Bazley's bounds for two particles on a 3-sphere, with inverse-quartic repulsion

Two spin-½ fermions on the surface of a 3-sphere in ℝ⁴ have H = −½(∇₁² + ∇₂²) + V, with V = 3/r⁴ along the chord r, for unit radius. E is the second level of symmetry ¹Fᵉ, whose states are functions of r times (ζ₁z₂ − ζ₂z₁)(ζ₁² − ζ₂²), with ζ = x + iy.

Bounds are rounded outwards (lower ones down, upper ones up). Gaps and other percentages come from the printed numbers.

Write the state as f(r) times the free state with orbital momenta 1 and 3. On f, H = 9 + K + V, and means ⟨…⟩ have the weight r⁶(4 − r²)^(5/2) on [0, 2]. Here Krᵏ = ¼k(k + 12) rᵏ − k(k + 5) rᵏ⁻², so Kr² = −14 + 7r². ⟨Krᵏ⟩ = 0 gives ⟨r⁻⁴⟩ = 1/2, ⟨r⁻²⟩ = 3/5, ⟨r²⟩ = 2, ⟨r⁴⟩ = 9/2, ⟨r⁶⟩ = 11 and ⟨r⁸⟩ = 143/5.

K has eigenfunctions f₀ = 1 and f₁ = 1 − (1/2)r², at 0 and 7, and ⟨f₁²⟩ = ⟨1 − r² + (1/4)r⁴⟩ = 1 − 2 + 9/8 = 1/8. If P projects on the first n, Schwarz's inequality gives Bazley's V ≥ P(PV⁻¹P)⁻¹P. K plus this smaller operator is an n × n matrix with all other levels untouched, so its levels are lower bounds. V⁻¹ = r⁴/3 needs
⟨f₀|r⁴|f₀⟩ = ⟨r⁴⟩ = 9/2
⟨f₀|r⁴|f₁⟩ = ⟨r⁴ − (1/2)r⁶⟩ = 9/2 − 11/2 = −1
⟨f₁|r⁴|f₁⟩ = ⟨r⁴ − r⁶ + (1/4)r⁸⟩ = 9/2 − 11 + 143/20 = 13/20.
Normalized, V⁻¹ ≈ [[1.500, −0.9428], [−0.9428, 1.733]], which is inverted before rounding.
For n = 2, inverting and adding K gives [[1.013, 0.551], [0.551, 7.877]], with second eigenvalue 4.445 + √(3.432² + 0.551²) ≈ 7.921 < 16, so E − 9 ≥ 7.920.

From above, ⟨1/r⁴ − (1/2)/r²⟩ = 1/2 − 3/10 = 1/5 and ⟨1/r⁴ − 1/r² + 1/4⟩ = 1/2 − 3/5 + 1/4 = 3/20 give the Ritz matrix [[1.500, 1.697], [1.697, 10.600]], with second eigenvalue 6.05 + √(4.55² + 1.697²) ≈ 10.906. Here are the bounds on E − 9, with gaps relative to V's shift of this level, about 2.19.
n | lower | upper | gap
2 | 7.920 | 10.907 | 136%
3 | 8.679 | 9.405 | 33%
4 | 9.012 | 9.244 | 11%
8 | 9.1907 | 9.1930 | 0.11%
16 | 9.192492 | 9.192569 | 0.0035%
32 | 9.19254362 | 9.19254374 | 5.5×10⁻⁶%
The last step divides the gap by 0.0035/(5.5×10⁻⁶) ≈ 636, and 44% of the rest is the lower bound's, measured from the middle of the final enclosure. Inner projections and Rayleigh–Ritz on 24 powers of r, odd ones included (0.26 s), give 9.1925436723 ≤ E − 9 ≤ 9.1925436736. Altogether 18.1925436723 ≤ E ≤ 18.1925436736.